A wire network of eight cells at flux 3/10 per square

· 1 2 2 3 4
5 5 6 2 3 7
8 8 · · · ·

Equal digits mark the unit squares of one cell, and thin wires follow the cells' outlines. With f = 3/10 flux quanta per square, bound the lowest eigenvalue λ of (−i d/ds − a)², where a is the vector potential along a wire and junctions are Kirchhoff. In a superconductor, λ sets the Little–Parks shift of Tc.

Bounds are rounded outwards (lower ones down, upper ones up). Percentages come from the printed bounds.

From the picture's lower left corner, the junctions are at A(2, 3), B(4, 3), C(5, 3), D(1, 2), E(2, 2), F(5, 2), G(6, 2), H(0, 1), I(2, 1), J(3, 1), K(4, 1), L(5, 1). A ring of length P whose flux is δ from an integer costs at least (2πδ/P)². Share out each wire's kinetic energy among rings:

cells enclosed | wires | P | flux | level | share | share×level ≥
1 | AD AE DE | 4 | 3/10 | 9π²/400 | 1/12 | 0.0185
3 | BC BK CF FL KL | 6 | 3/5 | 4π²/225 | 1/4 | 0.0438
4 | CF CG FG | 4 | 3/10 | 9π²/400 | 1/3 | 0.0740
5 | DE DH EI HI | 6 | 3/5 | 4π²/225 | 1/6 | 0.0292
6 | EI EJ IJ | 4 | 3/10 | 9π²/400 | 1/12 | 0.0185
7 | FG FL GL | 4 | 3/10 | 9π²/400 | 1/3 | 0.0740
8 | HI HI′ | 6 | 3/5 | 4π²/225 | 1/3 | 0.0584
2, 3 | AB AE BC CF EJ FL JK KL | 10 | 3/2 | π²/100 | 5/12 | 0.0411
1, 2, 6 | AB AD BK DE EI IJ JK | 10 | 3/2 | π²/100 | 5/12 | 0.0411
1, 5, 8 | AD AE DH EI HI′ | 10 | 3/2 | π²/100 | 1/4 | 0.0246
3, 4, 7 | BC BK CG GL KL | 8 | 6/5 | π²/400 | 1/4 | 0.0061
5, 6, 8 | DE DH EJ HI′ IJ | 10 | 3/2 | π²/100 | 1/3 | 0.0328
2, 3, 4, 6, 7 | AB AE BC CG EI GL IJ JK KL | 12 | 12/5 | π²/225 | 1/12 | 0.0036

No wire's shares may exceed 1 in all, and each wire collects share×level from every ring through it. The phase θ is for later.

wire | cells beside it | ℓ | θ = 2πf∫x dy | share used | cost per probability
AB | 2 | 2 | 0 | 11/12 | 0.0411 + 0.0411 + 0.0036 = 0.0858
AD | 1 | 2 | −3π/5 | 3/4 | 0.0185 + 0.0411 + 0.0246 = 0.0842
AE | 1, 2 | 1 | −6π/5 | 5/6 | 0.0185 + 0.0411 + 0.0246 + 0.0036 = 0.0878
BC | 3 | 1 | 0 | 1 | 0.0438 + 0.0411 + 0.0061 + 0.0036 = 0.0946
BK | 2, 3 | 2 | −24π/5 | 11/12 | 0.0438 + 0.0411 + 0.0061 = 0.0910
CF | 3, 4 | 1 | −3π | 1 | 0.0438 + 0.0740 + 0.0411 = 0.1589
CG | 4 | 2 | −18π/5 | 2/3 | 0.0740 + 0.0061 + 0.0036 = 0.0837
DE | 1, 5 | 1 | 0 | 1 | 0.0185 + 0.0292 + 0.0411 + 0.0328 = 0.1216
DH | 5 | 2 | 0 | 3/4 | 0.0292 + 0.0246 + 0.0328 = 0.0866
EI | 5, 6 | 1 | −6π/5 | 1 | 0.0292 + 0.0185 + 0.0411 + 0.0246 + 0.0036 = 0.1170
EJ | 2, 6 | 2 | −9π/5 | 5/6 | 0.0185 + 0.0411 + 0.0328 = 0.0924
FG | 4, 7 | 1 | 0 | 2/3 | 0.0740 + 0.0740 = 0.1480
FL | 3, 7 | 1 | −3π | 1 | 0.0438 + 0.0740 + 0.0411 = 0.1589
GL | 7 | 2 | −18π/5 | 2/3 | 0.0740 + 0.0061 + 0.0036 = 0.0837
HI | 5, 8 | 2 | 0 | 1/2 | 0.0292 + 0.0584 = 0.0876
HI′ | 8 | 4 | 6π/5 | 11/12 | 0.0584 + 0.0246 + 0.0328 = 0.1158
IJ | 6 | 1 | 0 | 11/12 | 0.0185 + 0.0411 + 0.0328 + 0.0036 = 0.0960
JK | 2 | 1 | 0 | 11/12 | 0.0411 + 0.0411 + 0.0036 = 0.0858
KL | 3 | 1 | 0 | 1 | 0.0438 + 0.0411 + 0.0061 + 0.0036 = 0.0946

The cheapest wire bounds the whole, so λ ≥ 0.0837, set by CG and GL. From above, London's trial state has constant modulus. If its phase winds (0, 1, 1, 0, 1, 0, 0, 1) times around the cells, its loop currents 2πj obey Kirchhoff's equations, with lengths as resistances and winding − flux as the source:

4j₁ − j₂ − j₅ = −3/10
−j₁ + 8j₂ − 2j₃ − 2j₆ = 1 − 9/10
−2j₂ + 6j₃ − j₄ − j₇ = 1 − 3/5
−j₃ + 4j₄ − j₇ = −3/10
−j₁ + 6j₅ − j₆ − 2j₈ = 1 − 3/5
−2j₂ − j₅ + 4j₆ = −3/10
−j₃ − j₄ + 4j₇ = −3/10
−2j₅ + 6j₈ = 1 − 3/5

Thus j ≈ (−0.0547, 0.0016, 0.0381, −0.0873, 0.0796, −0.0543, −0.0873, 0.0932), and Σj×(right side) ≈ 0.1696. Times 4π², over the total length 30, this gives λ ≤ 0.2232. The windings (0, 1, 1, 0, 1, 0, 0, 0) give the next-lowest value, 0.2281.

Solving on each wire gives an exact count. The levels below k² number Σ⌊kℓ/π⌋ plus the negative pivots of the Hermitian matrix with diagonal Σ cot kℓ and off-diagonals −Σexp(iθ)/sin kℓ.

Here every kℓ is below π, so only the pivots count.

k | pivots, A to L | count
0.4318 | 3.88, 3.43, 3.53, 3.35, 4.05, 4.84, 2.30, 0.826, 3.52, 3.12, 1.60, 0.0040 | 0
0.4319 | 3.88, 3.43, 3.53, 3.35, 4.05, 4.84, 2.30, 0.825, 3.52, 3.12, 1.60, −0.0047 | 1

The count gives 0.186451 ≤ λ ≤ 0.186538. The rings reach 45% of that upper bound, and London's exceeds it by 20%.

The three methods at this and other fields:

flux f | rings' bound, best shares | λ | London's bound | windings
1/16 | 0.0283 | 0.0500 to 0.0501 | 0.0510 | (0, 0, 0, 0, 0, 0, 0, 0)
1/8 | 0.0659 | 0.122 to 0.123 | 0.135 | (0, 1, 0, 0, 0, 0, 0, 0)
3/16 | 0.0762 | 0.166 to 0.167 | 0.199 | (0, 1, 0, 0, 1, 0, 0, 0)
1/4 | 0.0744 | 0.169 to 0.170 | 0.201 | (0, 1, 1, 0, 1, 0, 0, 0)
3/10 | 0.0895 | 0.186451 to 0.186538 | 0.224 | (0, 1, 1, 0, 1, 0, 0, 1)
3/8 | 0.0846 | 0.177 to 0.178 | 0.269 | (0, 1, 1, 0, 1, 0, 0, 1)
1/2 | 0.0601 | 0.130 to 0.131 | 0.315 | (0, 2, 1, 0, 1, 0, 1, 1)